Effective mass along ∇x from the ground state's density, in a hexagonal lattice with plane group p3m1

In the infinite continuum, H = −∇² + (∇²√ρ)/√ρ has ground state √ρ, where

ρ = 1 − 0.1 C₁ − 0.2 C₂
C₁ = sin x − sin y − sin(x − y)
C₂ = cos(2x − y) + cos(x − 2y) + cos(x + y)

The coordinates are the phases of the reciprocal basis vectors, in which ∇² = ∂x² + ∂x∂y + ∂y². For small k along ∇x the lowest band is φ|k|². Bound φ = m/m*, which is also a mean-field condensate's superfluid fraction at this density.

Bounds are rounded outwards (lower ones down, upper ones up). Percentages come from the printed numbers.

For periodic u, the state √ρ exp(iκ(x + u)) has energy κ²J, where J = ⟨ρ|∇(x + u)|²⟩ is a mean over the cell. The best u is exact to order κ², so φ = min J. Subdividing the cell proves 0.14 ≤ ρ ≤ 1.33, so φ ≥ 0.14. By Cauchy–Schwarz, any conserved current also gives a lower bound. A uniform one gives φ ≥ 1/⟨1/ρ⟩ ≥ 0.86. At fixed x, ρ averages to 1 − 0.1 sin x, so the best u(x) gives the harmonic mean of that, φ ≤ 0.995.

Any u has a residual r = ∇·ρ∇(x + u), and correcting it would lower J by exactly ⟨r (−∇·ρ∇)⁻¹ r⟩. Replacing ρ there by its extremes puts the minimum between J − R/0.14 and J − R/1.33, where R = ⟨r (−∇²)⁻¹ r⟩. These 15 waves are needed, with −∇²f = tf:

wave | t | mean square
f₁ = cos x | 1 | 1/2
f₂ = cos y + cos(x − y) | 1 | 1
f₃ = sin(2x − y) + sin(x + y) | 3 | 1
f₄ = sin x | 1 | 1/2
f₅ = sin y + sin(x − y) | 1 | 1
f₆ = cos 2x | 4 | 1/2
f₇ = sin 2x | 4 | 1/2
f₈ = cos 2y + cos(2x − 2y) | 4 | 1
f₉ = sin 2y + sin(2x − 2y) | 4 | 1
f₁₀ = cos(3x − y) + cos(2x + y) | 7 | 1
f₁₁ = cos(3x − 2y) + cos(x + 2y) | 7 | 1
f₁₂ = cos(2x − 3y) + cos(x − 3y) | 7 | 1
f₁₃ = sin 3x | 9 | 1/2
f₁₄ = sin 3y + sin(3x − 3y) | 9 | 1
f₁₅ = sin(4x − 2y) + sin(2x + 2y) | 12 | 1

∇x·∇C₁ = f₁ − 0.5 f₂ and ∇x·∇C₂ = −1.5 f₃. So u = 0 has r = −0.1 f₁ + 0.05 f₂ + 0.3 f₃ and R = 0.1²×(1/2)/1 + 0.05²×1/1 + 0.3²×1/3 ≈ 0.03750, giving 0.732 ≤ φ ≤ 0.972, which gains nothing from below. Next vary u in f₁, f₂ and f₃.

−∇·(C₁∇f₁) = −(3/4) f₃ + (1/4) f₅ + f₇
−∇·(C₂∇f₁) = −(1/4) f₂ + (1/2) f₈ + (5/4) f₁₀
−∇·(C₁∇f₂) = (3/4) f₃ − (1/2) f₄ + (1/4) f₅ − f₉
−∇·(C₂∇f₂) = −(1/2) f₁ − (1/4) f₂ + f₆ + (1/2) f₈ + (5/4) f₁₁ + (5/4) f₁₂
−∇·(C₁∇f₃) = −(3/2) f₁ + (3/4) f₂ + 3 f₆ − (3/2) f₈ − (9/4) f₁₀ + (9/4) f₁₁
−∇·(C₂∇f₃) = (3/4) f₃ + (9/2) f₁₃ + (9/4) f₁₄ + 3 f₁₅

With coefficients c₁, c₂ and c₃, J = 1 + 0.1 c₁ − 0.1 c₂ − 0.6 c₃ + 0.5 c₁² + 0.1 c₁c₂ + 0.15 c₁c₃ + 1.05 c₂² − 0.15 c₂c₃ + 2.85 c₃². Near its minimum, u = −0.12 f₁ + 0.06 f₂ + 0.11 f₃ has J ≈ 0.9578 and
r = −0.0025 f₁ + 0.00125 f₂ − 0.003 f₄ − 0.0015 f₅ + 0.045 f₆ − 0.012 f₇ − 0.0225 f₈ − 0.006 f₉ − 0.05475 f₁₀ + 0.03975 f₁₁ + 0.015 f₁₂ + 0.099 f₁₃ + 0.0495 f₁₄ + 0.066 f₁₅.
Then R ≈ 0.00228 (its largest parts being 24% from f₁₃, 19% from f₁₀ and 16% from f₁₅), so 0.941 ≤ φ ≤ 0.957. The best u has the symmetry of ∇x·∇ρ, and all such waves up to a cutoff give:

symmetrized waves in u | J ≤ | φ ≥ | φ ≤ | width/(1 − φ) | time
7 with t ≤ 3 | 0.958 | 0.941 | 0.957 | 35% | 5 ms
17 with t ≤ 7 | 0.957 | 0.944 | 0.956 | 26% | 0.4 ms
40 with t ≤ 19 | 0.9542 | 0.9530 | 0.9541 | 2.4% | 0.6 ms
90 with t ≤ 48 | 0.953918 | 0.953863 | 0.953912 | 0.11% | 0.9 ms
202 with t ≤ 108 | 0.9539023 | 0.9539009 | 0.9539022 | 0.0028% | 6 ms

So 1.0483254 ≤ m*/m ≤ 1.0483270. Second order in ρ − 1 gives 1 − 0.03750, which is provably too high, by about 19% of 1 − φ.

Changing the modulation gives:

ρ | second order | certified φ
1 − 0.05 C₁ − 0.1 C₂ | 0.9906 | [0.9899, 0.9900]
1 + 0.05 C₁ + 0.1 C₂ | 0.9906 | [0.9910, 0.9911]
1 − 0.2 C₂ | 0.9700 | [0.9670, 0.9671]
1 − 0.1 C₁ | 0.9925 | [0.9924, 0.9925]